Three-index inequalities that P, Q and G leave violated

Example 1: sulfur dioxide with its O1–S and S–O3 bonds stretched to 2.65 Å, in 6-31+G

Sulfur dioxide (O₂S, SMILES O=S=O, with its heavy atoms numbered from the left), with its O1–S and S–O3 bonds stretched from 1.43 to 2.65 Å. Its nuclei are fixed at these points, in Å:
O1 0 −2.252 0.699
S 0 0 −0.699
O3 0 2.252 0.699
We keep 18 electrons in 36 localized RHF/6-31+G orbitals, and freeze 14 core electrons. Filled in Hartree–Fock: 1 = s(O1), 2 = p(O1), 3 = px(O1), 4 = s(S), 5 = py(S), 6 = pz(S), 7 = s(O3), 8 = p(O3), 9 = px(O3). Empty: 10 = p′(O1), 11 = px(S), 12 = p′(O3). Outer (empty, and beyond the valence shells): 13–20 = s, s′, px, py, pz, px′, py′, pz′ on O1; 21–28 = s, s′, px, py, pz, px′, py′, pz′ on S; 29–36 = s, s′, px, py, pz, px′, py′, pz′ on O3.

H is the Hamiltonian in these orbitals, defined by its integrals rounded to doubles, and E₀ is its lowest singlet energy, in this finite basis and not the continuum. Energies are in millihartree, measured from the Hartree–Fock energy, rounded to −546.73198 hartree. Hartree–Fock means the solution that our iterations reach, which need not be the lowest. Bounds are proved, rounding errors included, and other numbers are only computed. The bounds are rounded outwards, and the windows between them come from the printed numbers. A solve can stop short of its optimum, usually by under 0.1 millihartree, so two solves of the same program can differ slightly.

A lower bound L comes from a semidefinite program that writes H − L as a sum of squares, plus terms that vanish at this electron number and spin. The P, Q and G conditions supply the squares O†O in which O is a sum of terms a_p a_q (P), of terms a†_p a†_q (Q), or of terms a†_p a_q and a constant (G). The T2′ condition supplies (C + u)†(C + u) + (C + v)(C + v)†, whose three-body parts cancel. Here C is a sum of cubic terms a†_p a_q a_r, and u and v are sums of single annihilators. The T1 condition supplies C†C + CC† with C a sum of terms a_p a_q a_r. For a singlet, T1 and T2′ each split by the spin of C, into a doublet and a quartet part. The quartet part of T2′ has no u or v, so it is plain T2. The dual program minimizes the energy over one- and two-electron density matrices that give the vanishing terms a zero mean and no allowed square a negative one. No real state need have these relaxed density matrices. A square's mean is a quadratic form in its coefficients, so each condition says that this form's matrix has no negative eigenvalue. To write it, we normal-order the terms with respect to Hartree–Fock, and count distinct products of spin-orbital operators as orthonormal.

An upper bound comes from a trial state, for which we try two or more choices of orbitals and starting point, suggested by a rough solve with the whole T2′ doublet, and keep the most promising. Apart from the bound, we compute the state's second-order perturbation correction, from a random sample of its terms if there are too many to sum.

A selected-CI trial state of about 2 million determinants in localized orbitals gives E₀ ≤ −462.7, and second-order perturbation theory would lower its energy by 7.1. P, Q and G give E₀ ≥ −594.1, so the window between the bounds is 131.4 wide.

We show by hand that no state has the relaxed density matrices of P, Q and G. Any C that is cubic in creators and annihilators has {C†, C} = C†C + CC† ≥ 0, and this anticommutator is at most a two-electron operator. To find short C that violate it, we take the terms that weigh most in the lowest eigenvectors of the T1 and T2 matrices, up to 900 for each spin and symmetry, and run a beam search over sums of up to four of them. Here are a few, picked for both violation and variety, with their coefficients rounded to integers. Spin orbitals are written as an orbital's number and a spin, n is a†a, and means are in thousandths. Everything is real, so ⟨{B†, A}⟩ = ⟨{A†, B}⟩.

Inequality 1 is of type T1, on 9 = px(O3) and 31 = outer px(O3).
Let C = a31↑ a9↑ a9↓.
{C†, C} = 1 − n9↑ − n31↑ − n9↓ + n9↑ n31↑ + n9↑ n9↓ + n9↓ n31↑
operator | trial state | relaxed
n9↑ | 505.25 | 698.84
n31↑ | 3.87 | 9.71
n9↓ | 505.25 | 698.84
n9↑ n31↑ | 0.35 | 0.57
n9↑ n9↓ | 18.46 | 401.77
n9↓ n31↑ | 0.39 | 4.49
At the relaxed density matrices:
⟨{C†, C}⟩ = 1000 − 698.84 − 9.71 − 698.84 + 0.57 + 401.77 + 4.49 = −0.56
That is negative, where the trial state gives 4.83. Imposing T1 on this triple of orbitals, with every choice of spins, raises the lower bound by less than 0.01.

Inequality 2 is of type T2, on 4 = s(S), 5 = py(S) and 6 = pz(S).
Let A = a†4↓ a5↑ a4↑ and B = a†6↓ a5↑ a4↑.
{A†, A} = n4↓ + n4↑ n5↑ − n4↑ n4↓ − n4↓ n5↑
{B†, B} = n6↓ + n4↑ n5↑ − n4↑ n6↓ − n5↑ n6↓
{A†, B} = a†6↓ a4↓ − n4↑ a†6↓ a4↓ − n5↑ a†6↓ a4↓
operator | trial state | relaxed
n4↓ | 994.04 | 988.49
n4↑ n5↑ | 588.34 | 708.71
n4↑ n4↓ | 990.68 | 987.09
n4↓ n5↑ | 588.29 | 710.52
a†6↓ a4↓ | −4.14 | −9.95
n4↑ a†6↓ a4↓ | −4.25 | −10.20
n5↑ a†6↓ a4↓ | −2.77 | −8.67
n6↓ | 551.41 | 680.63
n4↑ n6↓ | 547.93 | 675.53
n5↑ n6↓ | 262.29 | 456.23
At the relaxed density matrices:
⟨{A†, A}⟩ = 988.49 + 708.71 − 987.09 − 710.52 = −0.41
⟨{B†, B}⟩ = 680.63 + 708.71 − 675.53 − 456.23 = 257.58
⟨{A†, B}⟩ = −9.95 + 10.20 + 8.67 = 8.92
Take C = 20A − B. Then ⟨{C†, C}⟩ = −400·0.41 + 257.58 − 40·8.92 = −263.22.
That is negative, where the trial state gives 1578.33. Imposing T2′ on these triples of orbitals, with every choice of spins and any u and v, raises the lower bound by 0.02.

Inequality 3 is of type T1, on 3 = px(O1), 11 = px(S) and 15 = outer px(O1).
Let A = a15↑ a3↑ a3↓ and B = a15↑ a11↑ a15↓.
{A†, A} = 1 − n3↑ − n15↑ − n3↓ + n3↑ n15↑ + n3↑ n3↓ + n3↓ n15↑
{B†, B} = 1 − n11↑ − n15↑ − n15↓ + n11↑ n15↑ + n11↑ n15↓ + n15↑ n15↓
{A†, B} = a†3↑ a†3↓ a15↓ a11↑
operator | trial state | relaxed
n3↑ | 505.22 | 698.84
n15↑ | 3.87 | 9.71
n3↓ | 505.22 | 698.84
n3↑ n15↑ | 0.35 | 0.57
n3↑ n3↓ | 18.41 | 401.77
n3↓ n15↑ | 0.39 | 4.49
a†3↑ a†3↓ a15↓ a11↑ | −3.34 | −12.17
n11↑ | 974.61 | 649.66
n15↓ | 3.87 | 9.71
n11↑ n15↑ | 3.66 | 3.20
n11↑ n15↓ | 3.76 | 4.94
n15↑ n15↓ | 0.11 | 3.36
At the relaxed density matrices:
⟨{A†, A}⟩ = 1000 − 698.84 − 9.71 − 698.84 + 0.57 + 401.77 + 4.49 = −0.56
⟨{B†, B}⟩ = 1000 − 649.66 − 9.71 − 9.71 + 3.20 + 4.94 + 3.36 = 342.42
⟨{A†, B}⟩ = −12.17
Take C = 20A + B. Then ⟨{C†, C}⟩ = −400·0.56 + 342.42 − 40·12.17 = −368.38.
That is negative, where the trial state gives 1827.58. Imposing T1 on these triples of orbitals, with every choice of spins, raises the lower bound by 0.01.

Inequality 4 is of type T1, on 8 = p(O3), 32 = outer py(O3) and 33 = outer pz(O3).
Let A = a33↑ a8↑ a8↓ and B = a32↑ a8↑ a8↓.
{A†, A} = 1 − n8↑ − n33↑ − n8↓ + n8↑ n33↑ + n8↑ n8↓ + n8↓ n33↑
{B†, B} = 1 − n8↑ − n32↑ − n8↓ + n8↑ n32↑ + n8↑ n8↓ + n8↓ n32↑
{A†, B} = −a†33↑ a32↑ + n8↑ a†33↑ a32↑ + n8↓ a†33↑ a32↑
operator | trial state | relaxed
n8↑ | 985.56 | 706.87
n33↑ | 7.50 | 9.39
n8↓ | 985.56 | 706.87
n8↑ n33↑ | 1.46 | 1.55
n8↑ n8↓ | 975.42 | 417.74
n8↓ n33↑ | 4.30 | 4.69
a†33↑ a32↑ | −2.64 | −1.68
n8↑ a†33↑ a32↑ | 0.57 | 1.61
n8↓ a†33↑ a32↑ | −1.21 | −0.59
n32↑ | 4.40 | 7.30
n8↑ n32↑ | 2.03 | 3.15
n8↓ n32↑ | 2.84 | 3.86
At the relaxed density matrices:
⟨{A†, A}⟩ = 1000 − 706.87 − 9.39 − 706.87 + 1.55 + 417.74 + 4.69 = 0.85
⟨{B†, B}⟩ = 1000 − 706.87 − 7.30 − 706.87 + 3.15 + 417.74 + 3.86 = 3.71
⟨{A†, B}⟩ = 1.68 + 1.61 − 0.59 = 2.70
Take C = 2A − B. Then ⟨{C†, C}⟩ = 4·0.85 + 3.71 − 4·2.70 = −3.69.
That is negative, where the trial state gives 7.01. Imposing T1 on these triples of orbitals, with every choice of spins, raises the lower bound by less than 0.01.

Inequality 5 is of type T2, on 4 = s(S), 10 = p′(O1), 11 = px(S) and 21 = outer s(S).
Let A = a†4↓ a11↑ a4↑, B = a†21↓ a21↑ a11↑ and D = a†4↓ a11↑ a10↑.
{A†, A} = n4↓ + n4↑ n11↑ − n4↑ n4↓ − n4↓ n11↑
{B†, B} = n21↓ + n11↑ n21↑ − n11↑ n21↓ − n21↑ n21↓
{D†, D} = n4↓ + n10↑ n11↑ − n4↓ n10↑ − n4↓ n11↑
{A†, B} = a†4↑ a†21↓ a4↓ a21↑
{A†, D} = n11↑ a†4↑ a10↑ − n4↓ a†4↑ a10↑
{B†, D} = a†21↑ a†4↓ a21↓ a10↑
operator | trial state | relaxed
n4↓ | 994.04 | 988.49
n4↑ n11↑ | 968.97 | 643.27
n4↑ n4↓ | 990.68 | 987.09
n4↓ n11↑ | 969.56 | 644.69
a†4↑ a†21↓ a4↓ a21↑ | 1.42 | 1.27
n11↑ a†4↑ a10↑ | 1.31 | 0.64
n4↓ a†4↑ a10↑ | 1.38 | 6.05
n21↓ | 3.29 | 7.38
n11↑ n21↑ | 2.53 | 3.92
n11↑ n21↓ | 2.31 | 3.47
n21↑ n21↓ | 0.67 | 2.03
a†21↑ a†4↓ a21↓ a10↑ | −0.15 | −0.04
n10↑ n11↑ | 417.94 | 337.41
n4↓ n10↑ | 426.80 | 525.05
At the relaxed density matrices:
⟨{A†, A}⟩ = 988.49 + 643.27 − 987.09 − 644.69 = −0.02
⟨{B†, B}⟩ = 7.38 + 3.92 − 3.47 − 2.03 = 5.80
⟨{D†, D}⟩ = 988.49 + 337.41 − 525.05 − 644.69 = 156.16
⟨{A†, B}⟩ = 1.27
⟨{A†, D}⟩ = 0.64 − 6.05 = −5.41
⟨{B†, D}⟩ = −0.04
Take C = 20A − 4B + D. Then ⟨{C†, C}⟩ = −400·0.02 + 16·5.80 + 156.16 − 160·1.27 − 40·5.41 + 8·0.04 = −178.32.
That is negative, where the trial state gives 940.26. Imposing T2′ on these triples of orbitals, with every choice of spins and any u and v, raises the lower bound by less than 0.01.

Inequality 6 is of type T1, on 2 = p(O1), 16 = outer py(O1), 17 = outer pz(O1), 20 = outer pz′(O1) and 25 = outer pz(S).
Let A = a17↑ a2↑ a2↓, B = a16↑ a2↑ a2↓, D = a20↑ a2↑ a2↓ and F = a25↑ a2↑ a2↓.
{A†, A} = 1 − n2↑ − n17↑ − n2↓ + n2↑ n17↑ + n2↑ n2↓ + n2↓ n17↑
{B†, B} = 1 − n2↑ − n16↑ − n2↓ + n2↑ n16↑ + n2↑ n2↓ + n2↓ n16↑
{D†, D} = 1 − n2↑ − n20↑ − n2↓ + n2↑ n20↑ + n2↑ n2↓ + n2↓ n20↑
{F†, F} = 1 − n2↑ − n25↑ − n2↓ + n2↑ n25↑ + n2↑ n2↓ + n2↓ n25↑
{A†, B} = −a†17↑ a16↑ + n2↑ a†17↑ a16↑ + n2↓ a†17↑ a16↑
{A†, D} = −a†17↑ a20↑ + n2↑ a†17↑ a20↑ + n2↓ a†17↑ a20↑
{A†, F} = −a†17↑ a25↑ + n2↑ a†17↑ a25↑ + n2↓ a†17↑ a25↑
{B†, D} = −a†16↑ a20↑ + n2↑ a†16↑ a20↑ + n2↓ a†16↑ a20↑
{B†, F} = −a†16↑ a25↑ + n2↑ a†16↑ a25↑ + n2↓ a†16↑ a25↑
{D†, F} = −a†20↑ a25↑ + n2↑ a†20↑ a25↑ + n2↓ a†20↑ a25↑
operator | trial state | relaxed
n2↑ | 985.59 | 706.87
n17↑ | 7.50 | 9.39
n2↓ | 985.59 | 706.87
n2↑ n17↑ | 1.46 | 1.55
n2↑ n2↓ | 975.49 | 417.74
n2↓ n17↑ | 4.30 | 4.69
a†17↑ a16↑ | 2.64 | 1.68
n2↑ a†17↑ a16↑ | −0.57 | −1.61
n2↓ a†17↑ a16↑ | 1.21 | 0.59
a†17↑ a20↑ | −2.16 | −2.03
n2↑ a†17↑ a20↑ | −0.28 | −0.45
n2↓ a†17↑ a20↑ | −1.08 | −0.69
a†17↑ a25↑ | 0.65 | 1.72
n2↑ a†17↑ a25↑ | 0.08 | 0.03
n2↓ a†17↑ a25↑ | 0.41 | 0.96
n16↑ | 4.40 | 7.30
n2↑ n16↑ | 2.03 | 3.15
n2↓ n16↑ | 2.84 | 3.86
a†16↑ a20↑ | −0.68 | 0.10
n2↑ a†16↑ a20↑ | 0.28 | 0.59
n2↓ a†16↑ a20↑ | −0.26 | 0.22
a†16↑ a25↑ | 0.64 | 1.51
n2↑ a†16↑ a25↑ | 0.28 | 0.28
n2↓ a†16↑ a25↑ | 0.46 | 0.68
n20↑ | 1.24 | 1.50
n2↑ n20↑ | 0.28 | 0.33
n2↓ n20↑ | 0.72 | 0.71
a†20↑ a25↑ | −0.01 | 0.38
n2↑ a†20↑ a25↑ | 0.12 | 0.17
n2↓ a†20↑ a25↑ | 0.06 | 0.24
n25↑ | 1.97 | 5.68
n2↑ n25↑ | 1.88 | 2.85
n2↓ n25↑ | 1.92 | 2.88
At the relaxed density matrices:
⟨{A†, A}⟩ = 1000 − 706.87 − 9.39 − 706.87 + 1.55 + 417.74 + 4.69 = 0.85
⟨{B†, B}⟩ = 1000 − 706.87 − 7.30 − 706.87 + 3.15 + 417.74 + 3.86 = 3.71
⟨{D†, D}⟩ = 1000 − 706.87 − 1.50 − 706.87 + 0.33 + 417.74 + 0.71 = 3.54
⟨{F†, F}⟩ = 1000 − 706.87 − 5.68 − 706.87 + 2.85 + 417.74 + 2.88 = 4.05
⟨{A†, B}⟩ = −1.68 − 1.61 + 0.59 = −2.70
⟨{A†, D}⟩ = 2.03 − 0.45 − 0.69 = 0.89
⟨{A†, F}⟩ = −1.72 + 0.03 + 0.96 = −0.73
⟨{B†, D}⟩ = −0.10 + 0.59 + 0.22 = 0.71
⟨{B†, F}⟩ = −1.51 + 0.28 + 0.68 = −0.55
⟨{D†, F}⟩ = −0.38 + 0.17 + 0.24 = 0.03
Take C = 3A + 2B − D + F. Then ⟨{C†, C}⟩ = 9·0.85 + 4·3.71 + 3.54 + 4.05 − 12·2.70 − 6·0.89 − 6·0.73 − 4·0.71 − 4·0.55 − 2·0.03 = −17.14.
That is negative, where the trial state gives 19.92. Imposing T1 on these triples of orbitals, with every choice of spins, raises the lower bound by 0.01.

Now we try longer operators. For each condition below we find the lowest eigenvector of its whole matrix at the relaxed density matrices of P, Q and G. We rank its cubic terms by their squared coefficient times their diagonal element's height above that eigenvalue. We take the highest, with every choice of spins on the same orbitals, and impose the condition on those alone, with any u and v for T2′. The eigenvalues are those of that smaller matrix, in thousandths. A negative eigenvalue is a violation, and any above −0.05 is shown as 0.

T1 doublet:
cubic terms | lowest eigenvalue | fifth | E₀ ≥ | gain
12 | −41.1 | 0 | −593.8 | 0.3
38 | −55.3 | 0 | −593.7 | 0.4
135 | −61.5 | 0 | −593.6 | 0.5
398 | −64.1 | −2.7 | −593.4 | 0.7
1297 | −65.4 | −10.1 | −590.5 | 3.6
3791 | −65.6 | −12.0 | −586.6 | 7.5
15540 (all) | −65.6 | −23.4 | −579.2 | 14.9

T1 quartet:
cubic terms | lowest eigenvalue | fifth | E₀ ≥ | gain
10 | 0 | 0 | −594.1 | 0.0
30 | 0 | 0 | −594.1 | 0.0
100 | −3.2 | 0 | −594.1 | 0.0
300 | −5.2 | −1.3 | −594.0 | 0.1
1000 | −5.8 | −3.3 | −594.0 | 0.1
7140 (all) | −5.9 | −5.6 | −593.0 | 1.1

T2 quartet:
cubic terms | lowest eigenvalue | fifth | E₀ ≥ | gain
10 | 0 | 0 | −594.1 | 0.0
30 | −17.0 | 0 | −594.1 | 0.0
100 | −54.1 | −1.4 | −593.6 | 0.5
300 | −58.3 | −18.5 | −593.2 | 0.9
1000 | −60.2 | −21.5 | −592.3 | 1.8
3000 | −60.6 | −29.0 | −588.0 | 6.1
22680 (all) | −60.7 | −42.1 | −574.7 | 19.4

T2′ doublet:
cubic terms | lowest eigenvalue | fifth | E₀ ≥ | gain
17 | 0 | 0 | −594.1 | 0.0
51 | −42.7 | 0 | −593.9 | 0.2
148 | −116.7 | −39.6 | −591.3 | 2.8
413 | −145.0 | −82.2 | −587.8 | 6.3
1420 | −160.3 | −95.9 | −579.6 | 14.5
4152 | −165.7 | −99.6 | −560.6 | 33.5
46656 (all) | −167.0 | −120.8 | −500.7 | 93.4

Example 2: the nitronium ion, in 6-31G

The definitions and methods carry over from above, with every symbol now referring to this example.

The nitronium ion (NO₂⁺, SMILES O=[N+]=O, with its heavy atoms numbered from the left). Its nuclei are fixed at these points, in Å:
O1 0 0 1.091
N 0 0 0
O3 0 0 −1.091
We keep 16 electrons in 24 localized RHF/6-31G orbitals, and freeze 6 core electrons. Filled in Hartree–Fock: 1 = sp(O1), 2 = σ(O1–N), 3 = πx(O1–N), 4 = πy(O1–N), 5 = σ(N–O3), 6 = πx(N–O3), 7 = πy(N–O3), 8 = sp(O3). Empty: 9 = σ*(O1–N), 10 = πx*(O1–N–O3), 11 = πy*(O1–N–O3), 12 = σ*(N–O3). Outer (empty, and beyond the valence shells): 13–16 = s, px, py, pz on O1; 17–20 = s, px, py, pz on N; 21–24 = s, px, py, pz on O3.

Energies are in millihartree, measured from the Hartree–Fock energy, rounded to −203.50834 hartree.

A selected-CI trial state of about 2 million determinants in natural orbitals gives E₀ ≤ −412.9, and second-order perturbation theory would lower its energy by 0.89. P, Q and G give E₀ ≥ −506.4, so the window between the bounds is 93.5 wide.

Inequality 1 is of type T1, on 4 = πy(O1–N), 7 = πy(N–O3) and 11 = πy*(O1–N–O3).
Let C = a11↑ a7↑ a4↑.
{C†, C} = 1 − n4↑ − n7↑ − n11↑ + n4↑ n7↑ + n4↑ n11↑ + n7↑ n11↑
operator | trial state | relaxed
n4↑ | 966.71 | 956.61
n7↑ | 966.71 | 956.61
n11↑ | 56.84 | 67.29
n4↑ n7↑ | 933.90 | 922.50
n4↑ n11↑ | 30.06 | 28.39
n7↑ n11↑ | 30.06 | 28.39
At the relaxed density matrices:
⟨{C†, C}⟩ = 1000 − 956.61 − 956.61 − 67.29 + 922.50 + 28.39 + 28.39 = −1.23
That is negative, where the trial state gives 3.76. Imposing T1 on this triple of orbitals, with every choice of spins, raises the lower bound by less than 0.01.

Inequality 2 is of type T2, on 3 = πx(O1–N), 4 = πy(O1–N), 7 = πy(N–O3), 10 = πx*(O1–N–O3) and 11 = πy*(O1–N–O3).
Let A = a†10↑ a11↑ a7↑ and B = a†3↑ a7↑ a4↑.
{A†, A} = n10↑ − n7↑ n10↑ + n7↑ n11↑ − n10↑ n11↑
{B†, B} = n3↑ − n3↑ n4↑ − n3↑ n7↑ + n4↑ n7↑
{A†, B} = −a†3↑ a†11↑ a10↑ a4↑
operator | trial state | relaxed
n10↑ | 56.84 | 67.29
n7↑ n10↑ | 50.69 | 57.13
n7↑ n11↑ | 30.06 | 28.39
n10↑ n11↑ | 10.35 | 17.70
a†3↑ a†11↑ a10↑ a4↑ | −20.27 | −29.63
n3↑ | 966.71 | 956.61
n3↑ n4↑ | 937.94 | 917.92
n3↑ n7↑ | 935.37 | 921.69
n4↑ n7↑ | 933.90 | 922.50
At the relaxed density matrices:
⟨{A†, A}⟩ = 67.29 − 57.13 + 28.39 − 17.70 = 20.85
⟨{B†, B}⟩ = 956.61 − 917.92 − 921.69 + 922.50 = 39.50
⟨{A†, B}⟩ = 29.63
Take C = 3A − 2B. Then ⟨{C†, C}⟩ = 9·20.85 + 4·39.50 − 12·29.63 = −9.91.
That is negative, where the trial state gives 98.70. Imposing T2′ on these triples of orbitals, with every choice of spins and any u and v, raises the lower bound by 0.06.

Inequality 3 is of type T2, on 4 = πy(O1–N), 6 = πx(N–O3), 7 = πy(N–O3), 10 = πx*(O1–N–O3) and 11 = πy*(O1–N–O3).
Let A = a†10↑ a11↑ a4↑, B = a†6↑ a7↑ a4↑ and D = a†10↓ a4↓ a11↑.
{A†, A} = n10↑ − n4↑ n10↑ + n4↑ n11↑ − n10↑ n11↑
{B†, B} = n6↑ − n4↑ n6↑ + n4↑ n7↑ − n6↑ n7↑
{D†, D} = n10↓ + n4↓ n11↑ − n10↓ n11↑ − n4↓ n10↓
{A†, B} = a†6↑ a†11↑ a10↑ a7↑
{A†, D} = −a†4↑ a†10↓ a4↓ a10↑
{B†, D} = 0
operator | trial state | relaxed
n10↑ | 56.8 | 67.3
n4↑ n10↑ | 50.7 | 57.1
n4↑ n11↑ | 30.1 | 28.4
n10↑ n11↑ | 10.3 | 17.7
a†6↑ a†11↑ a10↑ a7↑ | −20.3 | −29.6
a†4↑ a†10↓ a4↓ a10↑ | −2.1 | −6.5
n6↑ | 966.7 | 956.6
n4↑ n6↑ | 935.4 | 921.7
n4↑ n7↑ | 933.9 | 922.5
n6↑ n7↑ | 937.9 | 917.9
n10↓ | 56.8 | 67.3
n4↓ n11↑ | 42.7 | 42.4
n10↓ n11↑ | 15.8 | 26.4
n4↓ n10↓ | 50.7 | 57.1
At the relaxed density matrices:
⟨{A†, A}⟩ = 67.3 − 57.1 + 28.4 − 17.7 = 20.9
⟨{B†, B}⟩ = 956.6 − 921.7 + 922.5 − 917.9 = 39.5
⟨{D†, D}⟩ = 67.3 + 42.4 − 26.4 − 57.1 = 26.2
⟨{A†, B}⟩ = −29.6
⟨{A†, D}⟩ = 6.5
Take C = 3A + 2B − D. Then ⟨{C†, C}⟩ = 9·20.9 + 4·39.5 + 26.2 − 12·29.6 − 6·6.5 = −21.9.
That is negative, where the trial state gives 119.1. Imposing T2′ on these triples of orbitals, with every choice of spins and any u and v, raises the lower bound by 0.06.

Inequality 4 is of type T1, on 3 = πx(O1–N), 4 = πy(O1–N), 6 = πx(N–O3), 7 = πy(N–O3), 10 = πx*(O1–N–O3) and 11 = πy*(O1–N–O3).
Let A = a10↑ a6↑ a3↑, B = a10↑ a7↑ a4↑, D = a11↑ a7↑ a3↑ and F = a11↑ a6↑ a4↑.
{A†, A} = 1 − n3↑ − n6↑ − n10↑ + n3↑ n6↑ + n3↑ n10↑ + n6↑ n10↑
{B†, B} = 1 − n4↑ − n7↑ − n10↑ + n4↑ n7↑ + n4↑ n10↑ + n7↑ n10↑
{D†, D} = 1 − n3↑ − n7↑ − n11↑ + n3↑ n7↑ + n3↑ n11↑ + n7↑ n11↑
{F†, F} = 1 − n4↑ − n6↑ − n11↑ + n4↑ n6↑ + n4↑ n11↑ + n6↑ n11↑
{A†, B} = a†3↑ a†6↑ a7↑ a4↑
{A†, D} = a†6↑ a†10↑ a11↑ a7↑
{A†, F} = a†3↑ a†10↑ a11↑ a4↑
{B†, D} = a†4↑ a†10↑ a11↑ a3↑
{B†, F} = a†7↑ a†10↑ a11↑ a6↑
{D†, F} = a†3↑ a†7↑ a6↑ a4↑
operator | trial state | relaxed
n3↑ | 966.7 | 956.6
n6↑ | 966.7 | 956.6
n10↑ | 56.8 | 67.3
n3↑ n6↑ | 933.9 | 922.5
n3↑ n10↑ | 30.1 | 28.4
n6↑ n10↑ | 30.1 | 28.4
a†3↑ a†6↑ a7↑ a4↑ | 0.0 | −4.4
a†6↑ a†10↑ a11↑ a7↑ | −0.3 | 0.9
a†3↑ a†10↑ a11↑ a4↑ | −0.3 | 0.9
n4↑ | 966.7 | 956.6
n7↑ | 966.7 | 956.6
n4↑ n7↑ | 933.9 | 922.5
n4↑ n10↑ | 50.7 | 57.1
n7↑ n10↑ | 50.7 | 57.1
a†4↑ a†10↑ a11↑ a3↑ | −20.3 | −29.6
a†7↑ a†10↑ a11↑ a6↑ | −20.3 | −29.6
n11↑ | 56.8 | 67.3
n3↑ n7↑ | 935.4 | 921.7
n3↑ n11↑ | 50.7 | 57.1
n7↑ n11↑ | 30.1 | 28.4
a†3↑ a†7↑ a6↑ a4↑ | −1.5 | 5.2
n4↑ n6↑ | 935.4 | 921.7
n4↑ n11↑ | 30.1 | 28.4
n6↑ n11↑ | 50.7 | 57.1
At the relaxed density matrices:
⟨{A†, A}⟩ = 1000 − 956.6 − 956.6 − 67.3 + 922.5 + 28.4 + 28.4 = −1.2
⟨{B†, B}⟩ = 1000 − 956.6 − 956.6 − 67.3 + 922.5 + 57.1 + 57.1 = 56.2
⟨{D†, D}⟩ = 1000 − 956.6 − 956.6 − 67.3 + 921.7 + 57.1 + 28.4 = 26.7
⟨{F†, F}⟩ = 1000 − 956.6 − 956.6 − 67.3 + 921.7 + 28.4 + 57.1 = 26.7
⟨{A†, B}⟩ = −4.4
⟨{A†, D}⟩ = 0.9
⟨{A†, F}⟩ = 0.9
⟨{B†, D}⟩ = −29.6
⟨{B†, F}⟩ = −29.6
⟨{D†, F}⟩ = 5.2
Take C = 3A + B + D + F. Then ⟨{C†, C}⟩ = −9·1.2 + 56.2 + 26.7 + 26.7 − 6·4.4 + 6·0.9 + 6·0.9 − 2·29.6 − 2·29.6 + 2·5.2 = −24.8.
That is negative, where the trial state gives 44.4. Imposing T1 on these triples of orbitals, with every choice of spins, raises the lower bound by 0.05.

Inequality 5 is of type T1, on 2 = σ(O1–N), 5 = σ(N–O3), 9 = σ*(O1–N) and 12 = σ*(N–O3).
Let A = a9↑ a2↑ a12↓, B = a12↑ a9↑ a5↓, D = a9↑ a5↑ a12↓ and F = a12↑ a2↑ a9↓.
{A†, A} = 1 − n2↑ − n9↑ − n12↓ + n2↑ n9↑ + n2↑ n12↓ + n9↑ n12↓
{B†, B} = 1 − n9↑ − n12↑ − n5↓ + n9↑ n12↑ + n5↓ n9↑ + n5↓ n12↑
{D†, D} = 1 − n5↑ − n9↑ − n12↓ + n5↑ n9↑ + n5↑ n12↓ + n9↑ n12↓
{F†, F} = 1 − n2↑ − n12↑ − n9↓ + n2↑ n12↑ + n2↑ n9↓ + n9↓ n12↑
{A†, B} = −a†2↑ a†12↓ a5↓ a12↑
{A†, D} = −a†2↑ a5↑ + n9↑ a†2↑ a5↑ + n12↓ a†2↑ a5↑
{A†, F} = a†9↑ a†12↓ a9↓ a12↑
{B†, D} = −a†12↑ a†5↓ a12↓ a5↑
{B†, F} = a†9↑ a†5↓ a9↓ a2↑
{D†, F} = 0
operator | trial state | relaxed
n2↑ | 988.26 | 986.47
n9↑ | 13.46 | 18.38
n12↓ | 13.46 | 18.38
n2↑ n9↑ | 5.10 | 6.50
n2↑ n12↓ | 13.00 | 14.78
n9↑ n12↓ | 0.53 | 3.35
a†2↑ a†12↓ a5↓ a12↑ | −1.23 | −2.09
a†2↑ a5↑ | 1.95 | 1.19
n9↑ a†2↑ a5↑ | 1.30 | 1.70
n12↓ a†2↑ a5↑ | 0.07 | −0.39
a†9↑ a†12↓ a9↓ a12↑ | 0.23 | 0.16
n12↑ | 13.46 | 18.38
n5↓ | 988.26 | 986.47
n9↑ n12↑ | 0.30 | 3.19
n5↓ n9↑ | 12.99 | 14.78
n5↓ n12↑ | 10.23 | 11.17
a†12↑ a†5↓ a12↓ a5↑ | 5.12 | 4.67
a†9↑ a†5↓ a9↓ a2↑ | −1.23 | −2.09
n5↑ | 988.26 | 986.47
n5↑ n9↑ | 12.54 | 14.36
n5↑ n12↓ | 10.23 | 11.17
n9↓ | 13.46 | 18.38
n2↑ n12↑ | 12.54 | 14.36
n2↑ n9↓ | 10.22 | 11.17
n9↓ n12↑ | 0.53 | 3.35
At the relaxed density matrices:
⟨{A†, A}⟩ = 1000 − 986.47 − 18.38 − 18.38 + 6.50 + 14.78 + 3.35 = 1.40
⟨{B†, B}⟩ = 1000 − 18.38 − 18.38 − 986.47 + 3.19 + 14.78 + 11.17 = 5.91
⟨{D†, D}⟩ = 1000 − 986.47 − 18.38 − 18.38 + 14.36 + 11.17 + 3.35 = 5.65
⟨{F†, F}⟩ = 1000 − 986.47 − 18.38 − 18.38 + 14.36 + 11.17 + 3.35 = 5.65
⟨{A†, B}⟩ = 2.09
⟨{A†, D}⟩ = −1.19 + 1.70 − 0.39 = 0.12
⟨{A†, F}⟩ = 0.16
⟨{B†, D}⟩ = −4.67
⟨{B†, F}⟩ = −2.09
Take C = 3A − 3B − 2D − F. Then ⟨{C†, C}⟩ = 9·1.40 + 9·5.91 + 4·5.65 + 5.65 − 18·2.09 − 12·0.12 − 6·0.16 − 12·4.67 − 6·2.09 = −14.56.
That is negative, where the trial state gives 61.32. Imposing T1 on these triples of orbitals, with every choice of spins, raises the lower bound by 0.09.

Now we try longer operators.

T1 doublet:
cubic terms | lowest eigenvalue | fifth | E₀ ≥ | gain
14 | −0.2 | 0 | −506.4 | 0.0
36 | −7.2 | 0 | −506.1 | 0.3
128 | −8.9 | −2.3 | −505.4 | 1.0
406 | −10.9 | −6.6 | −502.5 | 3.9
4600 (all) | −11.2 | −9.4 | −480.6 | 25.8

T2′ doublet:
cubic terms | lowest eigenvalue | fifth | E₀ ≥ | gain
12 | 0 | 0 | −506.4 | 0.0
43 | −9.3 | 0 | −505.8 | 0.6
145 | −23.5 | −8.4 | −503.1 | 3.3
433 | −30.1 | −13.3 | −495.6 | 10.8
1349 | −33.7 | −16.5 | −478.5 | 27.9
13824 (all) | −34.3 | −29.3 | −417.5 | 88.9